Ground-state phase diagram of the Ising model on the fluorite lattice

The infinite fluorite lattice has sites (0,0,0) of type A and (1,1,−1), (1,1,1) of type B, repeated with periods (2,2,0), (2,0,2) and (0,2,2), with metric R² = x² + y² + z². Each site has a spin σ = ±1, and H = Σ J σᵢσⱼ, counting each pair once, with couplings labelled by symmetry class.

class | R² | example | pairs per site
1 | 3 | (0,0,0) to (1,1,1), A–B | 8/3
2 | 4 | (−1,1,1) to (1,1,1), B–B | 2
3 | 8 | (−1,−1,1) to (1,1,1), B–B | 4

Bound the ground-state energy per site, E₀, for all real J₁, J₂ and J₃.

With spatial averages C = ⟨σᵢσⱼ⟩, the energy per site is E = (8/3)J₁C₁ + 2J₂C₂ + 4J₃C₃. An inequality that holds in every state of a small cluster can be averaged over all the cluster's symmetry images. That makes it a linear constraint on these moments in any configuration, periodic or not. Below, a, b, c, … are the values on a cluster's sites, in order, and brackets give the classes of their pairs.

On the triangle a (0,0,0), b (−1,−1,1), c (1,1,1) [ab, ac in class 1; bc in 3], ⟨(b+c−a)²⟩ = 3 − 4C₁ + 2C₃ ≥ 1, as the sum is odd, so L₁ = 1 − 2C₁ + C₃ ≥ 0.
On the triangle a (0,0,0), b (−1,1,1), c (1,1,1) [ab, ac in 1; bc in 2], (b+c−a)² ≥ 1 gives L₂ = 1 − 2C₁ + C₂ ≥ 0.
On (1,−1,1), (−1,1,1), (1,1,1) [ac, bc in 2; ab in 3], (a+b−c)² ≥ 1 gives L₃ = 1 − 2C₂ + C₃ ≥ 0.
On the sites of L₁, (a+b+c)² ≥ 1 gives L₄ = 1 + 2C₁ + C₃ ≥ 0.
On the sites of L₂, (a+b+c)² ≥ 1 gives L₅ = 1 + 2C₁ + C₂ ≥ 0.
On the centred tetrahedron a (−1,−1,−1), b (1,1,−1), c (0,0,0), d (1,−1,1), e (−1,1,1) [ac, bc, cd, ce in 1; ab, ad, ae, bd, be, de in 3], ⟨(a+b−c+d+e)²⟩ = 5 − 8C₁ + 12C₃ ≥ 1, so L₆ = 1 − 2C₁ + 3C₃ ≥ 0.
On a (0,0,0), b (−1,−1,1), c (1,−1,1), d (−1,1,1), e (1,1,1) [ab, ac, ad, ae in 1; bc, bd, ce, de in 2; be, cd in 3], ⟨(b+c+d+e−a)²⟩ = 5 − 8C₁ + 8C₂ + 4C₃ ≥ 1, so L₇ = 1 − 2C₁ + 2C₂ + C₃ ≥ 0.
On the sites of L₆, ⟨(a+b+c+d+e)²⟩ = 5 + 8C₁ + 12C₃ ≥ 1, so L₈ = 1 + 2C₁ + 3C₃ ≥ 0.
On the sites of L₇, ⟨(a+b+c+d+e)²⟩ = 5 + 8C₁ + 8C₂ + 4C₃ ≥ 1, so L₉ = 1 + 2C₁ + 2C₂ + C₃ ≥ 0.
On a (1,1,−1), b (0,0,0), c (1,−1,1), d (−1,1,1), e (1,1,1) [ab, bc, bd, be in 1; ae, ce, de in 2; ac, ad, cd in 3], ⟨(a−b+c+d−e)²⟩ = 5 − 4C₁ − 6C₂ + 6C₃ ≥ 1, so L₁₀ = 2 − 2C₁ − 3C₂ + 3C₃ ≥ 0.
On the sites of L₁₀, ⟨(a+b+c+d−e)²⟩ = 5 + 4C₁ − 6C₂ + 6C₃ ≥ 1, so L₁₁ = 2 + 2C₁ − 3C₂ + 3C₃ ≥ 0.

These, with the obvious 1 − C₃ ≥ 0, enclose a polytope with 9 vertices. As E is linear, its least value at a vertex bounds E₀ from below.

vertex | k with Lₖ = 0 | C₁ | C₂ | C₃ | E
I | 1, 2, 3, 10 | 1 | 1 | 1 | (8J₁ + 6J₂ + 12J₃)/3
II | 2, 5, 7, 9 | 0 | −1 | 1 | 4J₃ − 2J₂
III | 3, 4, 5, 11 | −1 | 1 | 1 | (6J₂ + 12J₃ − 8J₁)/3
IV | 1, 2, 6, 7 | 1/2 | 0 | 0 | 4J₁/3
V | 3, 6, 8, 10, 11 | 0 | 1/3 | −1/3 | (2J₂ − 4J₃)/3
VI | 6, 7, 8, 9 | 0 | −1/3 | −1/3 | (−2J₂ − 4J₃)/3
VII | 4, 5, 8, 9 | −1/2 | 0 | 0 | −4J₁/3
VIII | 1, 6, 10 | 1/2 | 1/3 | 0 | (4J₁ + 2J₂)/3
IX | 4, 8, 11 | −1/2 | 1/3 | 0 | (2J₂ − 4J₁)/3

Periodic structures realize these:
I: σ = +1 everywhere.
II: σ = +1 only where x + y + z ≡ 3 mod 4 (3-site cell).
III: σ = −1 on type A and σ = +1 on type B.
IV: σ = −1 only where x + y − z ≡ 0, 1, 7 mod 8 (6-site cell).
V: σ = −1 only where y ≡ 0, 1 mod 4 (6-site cell).
VI: σ = +1 only at (1,1,1), (1,3,1), with periods (2,0,2), (2,0,−2), (0,4,0) (6-site cell).
VII: σ = −1 only where x + y − z ≡ 0, 3, 5 mod 8 (6-site cell).
VIII: σ = −1 only at (1,1,1), (1,1,3), with periods (4,0,0), (0,4,0), (0,0,4) (12-site cell).
IX: σ = −1 only at (0,0,0), (2,2,0), (1,1,1), (2,0,2), (0,2,2), (1,1,3), with periods (4,0,0), (0,4,0), (0,0,4) (12-site cell).

As all 9 are realized, the bound is always exact. A realized vertex is a ground state wherever no adjacent vertex (in brackets) is lower, for example:
III: J₁ ≥ 0 (I), 2J₁ ≥ 3J₂ (II), 2J₁ ≥ J₂ + 4J₃ (V), 2J₁ ≥ 3J₂ + 6J₃ (VII), J₁ ≥ J₂ + 3J₃ (IX).
IV: 2J₁ + 3J₂ + 6J₃ ≥ 0 (I), 6J₃ ≥ 2J₁ + 3J₂ (II), 2J₁ + J₂ + 2J₃ ≤ 0 (VI), J₂ ≥ 0 (VIII).
V: 2J₁ + J₂ + 4J₃ ≥ 0 (I), J₂ + 4J₃ ≥ 2J₁ (III), J₂ ≤ 0 (VI), J₁ + J₃ ≥ 0 (VIII), J₃ ≥ J₁ (IX).
VI: 4J₃ ≥ J₂ (II), 2J₁ + J₂ + 2J₃ ≥ 0 (IV), J₂ ≥ 0 (V), J₂ + 2J₃ ≥ 2J₁ (VII).
VII: 2J₁ + 6J₃ ≥ 3J₂ (II), 3J₂ + 6J₃ ≥ 2J₁ (III), 2J₁ ≥ J₂ + 2J₃ (VI), J₂ ≥ 0 (IX).
VIII: J₁ + J₂ + 3J₃ ≥ 0 (I), J₂ ≤ 0 (IV), J₁ + J₃ ≤ 0 (V).
IX: J₂ + 3J₃ ≥ J₁ (III), J₁ ≥ J₃ (V), J₂ ≤ 0 (VII).

The last table starts from the box in which each moment has its own range, and admits the Lₖ by cluster size. It counts the region's vertices and those that a structure realizes. The searches whose results were kept took 0.06 s, with candidate clusters and inequalities already listed.

inequalities | vertices | realized | relative volume
none | 8 | 2 | 5.27
up to 3 sites | 5 | 3 | 1.32
up to 5 sites | 9 | 9 | 1.00